Two-electron density-matrix bounds for SiF at 2.4 Å, (9e, 7o)

The bond is stretched from 1.64 to 2.4 Å. H is the Coulomb Hamiltonian of 9 electrons in the 7 natural orbitals of a ²B₂ CASSCF/cc-pVTZ solution, with 7 inner orbitals (5 a₁, 1 b₁, 1 b₂) kept full. This finite model is defined by its integrals in double precision, and its lower bounds say nothing about the continuum.

Orbitals (C2v labels; main atomic weights; outer means beyond the valence shells):
1 (a₁): F 2sσ
2 (b₂), 3 (b₁): F 2pπ
4 (a₁): σ; F 2p 82%, Si 3p 16%
5 (b₂): Si 3pπ
6 (a₁): σ*; Si 3p 56%, F 2p 13%, non-valence 28%
7 (b₁): outer F pπ

The determinant Φ with occupations |2222100⟩ and unpaired spins up lies at −388.2871 hartree. E is H's lowest doublet eigenvalue, in millihartree (mEh) from there, and −E will be called the correlation energy. How closely does each positivity condition bound E, and what does it forbid?

Energy bounds are rounded outwards (lower ones down, upper ones up). The gaps and percentages that follow come from the printed numbers, and are rounded down where marked ≥.

⟨H⟩ is linear in the one- and two-electron density matrices (the moments), so its minimum under conditions that every state obeys is a lower bound, here certified in interval arithmetic. The minimizing moments are called the optimum. With annihilators a, occupations n = a†a and their total N, ⟨B†B⟩ ≥ 0 for any linear combination B of monomials aa (D), a†a† (Q) or a†a (G). For aaa (T1) or a†aa (T2), the three-electron terms cancel in ⟨B†B + BB†⟩ ≥ 0. With S_z = S = 1/2, the sum rules are ⟨X(N↑ − 5)⟩ = ⟨X(N↓ − 4)⟩ = ⟨XS₊⟩ = 0 for X = 1 or a†a. They fix 10 ↑↑, 20 ↑↓ and 6 ↓↓ electron pairs, and 1, 6 and 3 hole pairs. The 503 distinct moments fill blocks of these sizes.
operators | A₁ | A₂ | B₁ | B₂
D, Q, ΔS_z = 0 | 17 | 8 | 12 | 12
D, Q, ΔS_z = ±1 | 5 | 4 | 6 | 6
G, ΔS_z = 0 | 34 | 16 | 24 | 24
G, ΔS_z = ±1 | 17 | 8 | 12 | 12
T1, ΔS_z = ±1/2 | 39 | 36 | 36 | 36
T1, ΔS_z = ±3/2 | 7 | 12 | 8 | 8
T2, ΔS_z = ±1/2 | 138 | 108 | 122 | 122
T2, ΔS_z = ±3/2 | 39 | 36 | 36 | 36

H couples Φ by V = 200 mEh to a function with occupations |2220120⟩ that lies Δ = 1279 above it, so those two alone reach about Δ/2 − √(V² + Δ²/4) = −31. Full CI (124 ²B₂ functions) gives a state Ψ with the leading weights |2222100⟩ 0.965, |2220120⟩ 0.016, |2211111⟩ 0.012, |2202102⟩ 0.0044, |2121210⟩ 0.0012, |2112201⟩ 0.00031 and occupations 2.000, 1.998, 1.978, 1.954, 1.002, 0.047, 0.022. Ψ proves E ≤ −71.8867 and is numerically exact, so a lower bound's gap to that is its own slack. Among cheaper upper bounds, CISD (38 functions) gives −69.5, CISDT (87 functions) gives −70.86 and CISDTQ (119 functions) gives −71.861, with excitations counted by orbital occupations.

In the ladder, Pauli caps each spin orbital at one electron. An eigenvalue is the least value of a condition's mean square over B with coefficients of norm 1, and the last column has those below −10⁻⁵ of the next two conditions, at each optimum.
conditions | E ≥ | gap | gap over −E | seconds | eigenvalues
D | −6505 | 6433.1133 | 8949% | 0.07 | Q −2.3, G −8.4
D+Pauli | −4451 | 4379.1133 | 6092% | 0.07 | Q −1.0, G −5.5
DQ | −342 | 270.1133 | 376% | 0.1 | G −0.69, T1 −0.20
DG | −80.97 | 9.0833 | 13% | 0.2 | Q −0.022, T1 −0.019
DQG | −73.707 | 1.8203 | 2.5% | 0.3 | T1 −0.00083, T2 −0.0017
DQG+T1 | −73.251 | 1.3643 | 1.9% | 0.4 | T2 −0.00075
DQG+T2 | −72.0038 | 0.1171 | 0.16% | 2.6 | –
DQG+T1+T2 | −72.0036 | 0.1169 | 0.16% | 3.1 | –

D alone lets orbital 1 [F 2sσ] hold 4.38 electrons, and Pauli closes 32% of the D gap.

The D+Pauli optimum violates Q, for example on orbitals 1 [F 2sσ] and 5 [Si 3pπ]. For B = a†₁↑a†₅↑, B†B = (1−n₁↑)(1−n₅↑) = 1 − n₁↑ − n₅↑ + n₁↑n₅↑ has the rounded mean 0.000 in Ψ, but −0.985 in that optimum. In all, Q closes 94% of the D+Pauli gap. Imposing this inequality alone gives E ≥ −4401, or 1.2% of the gain from Q. All of Q on these 2 orbitals gives E ≥ −4045, or 9.9% of that gain.

The DQ optimum violates G, for example on orbitals 3 [F 2pπ], 4 [σ], 6 [σ*] and 7 [outer F pπ]. Take B₁ = a†₇↓a₃↓, B₂ = a†₆↓a₄↓ and B₃ = a†₃↑a₇↑.
rounded mean of | Ψ | DQ
B₁†B₁ = n₃↓(1−n₇↓) = n₃↓ − n₃↓n₇↓ | 0.989 | 0.915
B₂†B₂ = n₄↓(1−n₆↓) = n₄↓ − n₄↓n₆↓ | 0.976 | 0.914
B₃†B₃ = (1−n₃↑)n₇↑ = n₇↑ − n₃↑n₇↑ | 0.011 | 0.085
B₁†B₂ = a†₃↓a₇↓a†₆↓a₄↓ = −a†₃↓a†₆↓a₇↓a₄↓ | −0.012 | 0.000
B₁†B₃ = a†₃↓a₇↓a†₃↑a₇↑ = a†₃↑a†₃↓a₇↓a₇↑ | −0.067 | −0.280
B₂†B₃ = a†₄↓a₆↓a†₃↑a₇↑ = −a†₃↑a†₄↓a₇↑a₆↓ | 0.059 | 0.280
For B = B₁ − B₂ + 3B₃, the last column gives ⟨B†B⟩ = 0.915 + 0.914 + 9×0.085 − 2×0.000 − 6×0.280 − 6×0.280 = −0.766, against 1.332 in Ψ. In all, G closes 99.3% of the DQ gap. Imposing this 3×3 block alone gives E ≥ −329, or 4.8% of the gain from G. All of G on these 4 orbitals gives E ≥ −189.1, or 57% of that gain.

The DG optimum violates Q, for example on orbitals 1 [F 2sσ], 4 [σ] and 6 [σ*]. Take B₁ = a†₆↑a†₆↓, B₂ = a†₄↑a†₄↓ and B₃ = a†₁↑a†₁↓.
rounded mean of | Ψ | DG
B₁†B₁ = (1−n₆↑)(1−n₆↓) = 1 − n₆↑ − n₆↓ + n₆↑n₆↓ | 0.970 | 0.964
B₂†B₂ = (1−n₄↑)(1−n₄↓) = 1 − n₄↑ − n₄↓ + n₄↑n₄↓ | 0.017 | 0.018
B₃†B₃ = (1−n₁↑)(1−n₁↓) = 1 − n₁↑ − n₁↓ + n₁↑n₁↓ | 0.000 | 0.001
B₁†B₂ = a₆↓a₆↑a†₄↑a†₄↓ = a†₄↑a†₄↓a₆↓a₆↑ | −0.125 | −0.137
B₁†B₃ = a₆↓a₆↑a†₁↑a†₁↓ = a†₁↑a†₁↓a₆↓a₆↑ | −0.011 | −0.044
B₂†B₃ = a₄↓a₄↑a†₁↑a†₁↓ = a†₁↑a†₁↓a₄↓a₄↑ | 0.002 | −0.003
For B = B₁ + 4B₂ + 4B₃, the last column gives ⟨B†B⟩ = 0.964 + 16×0.018 + 16×0.001 − 8×0.137 − 8×0.044 − 32×0.003 = −0.276, against 0.218 in Ψ. In all, Q closes 80% of the DG gap. Imposing this 3×3 block alone gives E ≥ −78.87, or 29% of the gain from Q. All of Q on these 3 orbitals gives E ≥ −77.97, or 41% of that gain.

The DQG optimum violates T1, for example on orbitals 3 [F 2pπ], 4 [σ] and 7 [outer F pπ]. Take B₁ = a₇↓a₄↑a₃↑ and B₂ = a₇↑a₄↓a₃↑ (braces are anticommutators).
rounded mean of | Ψ | DQG
{B₁†, B₁} = n₃↑n₄↑n₇↓ + (1−n₃↑)(1−n₄↑)(1−n₇↓) = 1 − n₃↑ − n₄↑ − n₇↓ + n₃↑n₄↑ + n₃↑n₇↓ + n₄↑n₇↓ | 0.00465 | 0.00427
{B₂†, B₂} = n₃↑n₄↓n₇↑ + (1−n₃↑)(1−n₄↓)(1−n₇↑) | 0.00049 | 0.00022
{B₁†, B₂} = [n₃↑ + (1−n₃↑)]a†₄↑a†₇↓a₇↑a₄↓ = a†₄↑a†₇↓a₇↑a₄↓ | 0.00125 | 0.00154
In the last column the cross term's size exceeds the Cauchy–Schwarz limit √(0.00427×0.00022) = 0.00097. For B = B₁ − 2B₂, ⟨B†B + BB†⟩ = 0.00427 + 4×0.00022 − 4×0.00154 = −0.00101, against 0.00161 in Ψ. In all, T1 closes 25% of the DQG gap. Imposing this 2×2 block alone gives E ≥ −73.691, or 3.5% of the gain from T1. All of T1 on these 3 orbitals gives E ≥ −73.629, or 17% of that gain.

The DQG optimum violates T2, for example on orbitals 3 [F 2pπ], 6 [σ*] and 7 [outer F pπ]. Take B₁ = a†₆↑a₆↓a₃↓ and B₂ = a†₇↑a₇↓a₃↓.
rounded mean of | Ψ | DQG
{B₁†, B₁} = n₃↓(1−n₆↑)n₆↓ + (1−n₃↓)n₆↑(1−n₆↓) = n₆↑ − n₃↓n₆↑ + n₃↓n₆↓ − n₆↑n₆↓ | 0.0077 | 0.0080
{B₂†, B₂} = n₃↓(1−n₇↑)n₇↓ + (1−n₃↓)n₇↑(1−n₇↓) | 0.0004 | 0.0001
{B₁†, B₂} = [n₃↓ + (1−n₃↓)]a†₆↓a†₇↑a₇↓a₆↑ = a†₆↓a†₇↑a₇↓a₆↑ | −0.0016 | −0.0025
In the last column the cross term's size exceeds the Cauchy–Schwarz limit √(0.0080×0.0001) = 0.0009. For B = B₁ + 3B₂, ⟨B†B + BB†⟩ = 0.0080 + 9×0.0001 − 6×0.0025 = −0.0061, against 0.0017 in Ψ. In all, T2 closes 94% of the DQG gap. Imposing this 2×2 block alone gives E ≥ −73.664, or 2.5% of the gain from T2. All of T2 on these 3 orbitals gives E ≥ −73.511, or 12% of that gain.

T2 closes 91% of the DQG+T1 gap. Its eigenvalue −0.00075 at that optimum belongs to B = 0.56 a†₆↑a₇↑a₄↑ + 0.46 a†₆↓a₇↑a₄↓ − 0.34 n₇↑a₃↑ − 0.31 n₇↓a₃↑ + 0.15 n₄↑a₃↑ + …

The optima's moments, here and above, are uncertified. In this selection, n with no arrow counts both spins, and S is an orbital's spin.
rounded mean of | Ψ | DQG+T1+T2 | DQG+T1 | DQG | DQ
n₁ | 2.000 | 2.000 | 1.999 | 1.999 | 2.000
n₂ | 1.998 | 1.998 | 1.998 | 1.998 | 1.743
n₃ | 1.978 | 1.978 | 1.977 | 1.976 | 1.829
n₄ | 1.954 | 1.954 | 1.952 | 1.951 | 1.829
n₅ | 1.002 | 1.002 | 1.002 | 1.002 | 1.256
n₆ | 0.047 | 0.047 | 0.049 | 0.050 | 0.172
n₇ | 0.022 | 0.023 | 0.023 | 0.023 | 0.171
a†₆↑a†₆↓a₄↓a₄↑ | −0.125 | −0.125 | −0.128 | −0.129 | −0.279
a†₇↑a†₇↓a₃↓a₃↑ | −0.067 | −0.068 | −0.069 | −0.071 | −0.280
a†₆↑a†₆↓a₃↓a₃↑ | −0.012 | −0.011 | −0.010 | −0.006 | 0.001
S₄·S₆ | −0.009 | −0.009 | −0.009 | −0.009 | 0.000
S₃·S₇ | −0.009 | −0.008 | −0.009 | −0.009 | −0.001

So −72.0036 ≤ E ≤ −71.8867. CISD provably holds at least 69.5/73.707 ≥ 94.2% of the correlation energy by DQG, and 69.5/72.0036 ≥ 96.5% by DQG+T1+T2.